Bounds on ground-state correlations in the infinite-U Hubbard model on the triangular tube at n = 1/2

Spin-½ electrons move on an infinite one-dimensional lattice with sites A, B and C in each cell, and the operators c are projected so that no site is doubly occupied. Each cell's bonds, with the far end's cell offset in brackets, are of two types:
  α (legs): A–A(1), B–B(1), C–C(1), with t = −1
  β (rungs): A–B, A–C, B–C, with t = −0.7
Each site has four bonds.

  H = −Σ_bonds t T_ij,

with T_ij = Σ_σ (c†_iσ c_jσ + h.c.) and n_i = n_i↑ + n_i↓. There are n = 1/2 electrons per site, or 3/2 per cell, and e is the ground-state energy per site. What can be proved about ⟨S(A0)·S(A1)⟩ and ⟨T(A0,B0)⟩, with S_i the spin at i, and about other local means, in any ground state averaged over the translations and point symmetries of H? Sites are named by position, so B1 is site B of cell 1.

Bounds and proved ranges are rounded outwards (lower ends down, upper ends up), and a tiny safety margin can shift even round values. Percentages and ratios come from the printed numbers.

Averaging also over spin rotations changes none of the means bounded here. The state's expectation values (moments) have the given density, and obey four more kinds of constraint. Minimizing and maximizing a mean over all symmetric moments that do so is a semidefinite program, whose dual certifies the range.

Positivity: ⟨O†O⟩ ≥ 0 for every O on one bond, and for all linear combinations of the following. Operators are taken from windows: those of radius 0 to 4, counted in bonds, around the site A0 hold 1, 5, 11, 17 and 23 sites. The largest supplies c_i. That of radius 2 supplies S_i; n_i; c†_i c_j; c_i c_j; ñ_i c_j; S_i c_j; S_i S_j; ñ_i c_l. Here a pair i, j is a bond; l is two bonds from i; ñ_i = n_i − 2/3. Adjoints and all spin components are included. Positivity is also imposed for all O on the sites A0 B0 C0 A1 B1. These involve 821 moments and give e ≥ −0.8574.

Energy: a ground state lies below every trial state. Uncorrelated sites, filled at random, have energy 0. A Fermi sea with one fixed spin direction on each site (a net spin of 0.25 per site) gives e ≤ −0.7173. Matrix-product states of bond dimension 16, 40 and 100 give e ≤ −0.7366, −0.7664 and −0.7771. So the moments' energy is held below −0.7771.

Stationarity: ⟨[H, O]⟩ = 0 for every number-conserving O. A search among O of low degree gave four independent equations with no new moments, raising the bound to −0.8572.

Stability: the state is a ground state of H − μN for some chemical potential μ, so ⟨O†[H − μN, O]⟩ ≥ 0. This is imposed for linear combinations of one-site operators from the window of radius 2. Since μ is unknown, they have to conserve N. For Hermitian O it is the sum rule ⟨[O, [H, O]]⟩ ≥ 0:
  O = n(A0) gives −1.4⟨T(A0,B0)⟩ − 2⟨T(A0,A1)⟩ ≥ 0.

The table has the proved ranges as constraints are added, and then as some are weakened again.
constraints | ⟨S(A0)·S(A1)⟩ | ⟨T(A0,B0)⟩ | seconds
single bonds and energy | −0.347 to 0.116 | −1.000 to 0.319 | <0.1
positivity and energy | −0.131 to 0.051 | −0.482 to −0.144 | 11
+ stationarity | −0.130 to 0.051 | −0.481 to −0.146 | 10
+ stability | −0.130 to 0.051 | −0.481 to −0.146 | 10
all four, with the mean-field ceiling −0.7173 | −0.149 to 0.062 | −0.498 to −0.053 | 11
no energy ceiling | −0.239 to 0.126 | −0.501 to 0.109 | 9
no energy ceiling and no stability | −0.239 to 0.126 | −0.501 to 0.667 | 7
For ⟨S(A0)·S(A1)⟩, stationarity narrows the range hardly at all. With no ceiling it is 2.0 times as wide. For ⟨T(A0,B0)⟩, stationarity narrows the range hardly at all. With no ceiling it is 1.8 times as wide, and there stability cuts 48% of the range.

With all constraints, the proved ranges are these, beside uncertified values.
mean | bonds apart | proved range | best trial state | mean field
⟨T(A0,B0)⟩ | 1 | −0.481 to −0.146 | −0.352 | −0.239
⟨T(A0,A1)⟩ | 1 | −0.675 to −0.440 | −0.531 | −0.550
⟨T(A0,A2)⟩ | 2 | −0.235 to 0.411 | 0.139 | −0.039
⟨T(A0,B1)⟩ | 2 | 0.039 to 0.341 | 0.210 | 0.042
⟨S(A0)·S(A1)⟩ | 1 | −0.130 to 0.051 | −0.056 | 0.044
⟨S(A0)·S(B0)⟩ | 1 | −0.122 to 0.068 | −0.015 | 0.059
⟨S(A0)·S(B1)⟩ | 2 | −0.133 to 0.068 | −0.038 | 0.062
⟨S(A0)·S(A2)⟩ | 2 | −0.243 to 0.235 | −0.015 | 0.062
⟨n(A0) n(A1)⟩ | 1 | 0.123 to 0.239 | 0.190 | 0.174
⟨n(A0) n(B0)⟩ | 1 | 0.181 to 0.285 | 0.222 | 0.236
⟨n(A0) n(B1)⟩ | 2 | 0.200 to 0.291 | 0.246 | 0.250
⟨n(A0) n(A2)⟩ | 2 | 0.175 to 0.321 | 0.246 | 0.250

The sign of the spin correlation is left open for ⟨S(A0)·S(A1)⟩, ⟨S(A0)·S(B0)⟩, ⟨S(A0)·S(B1)⟩ and ⟨S(A0)·S(A2)⟩. The ranges exclude none of the mean-field values. The energy itself is known to 10% of the 0.7771 gained over the uncorrelated sites: −0.8572 ≤ e ≤ −0.7771.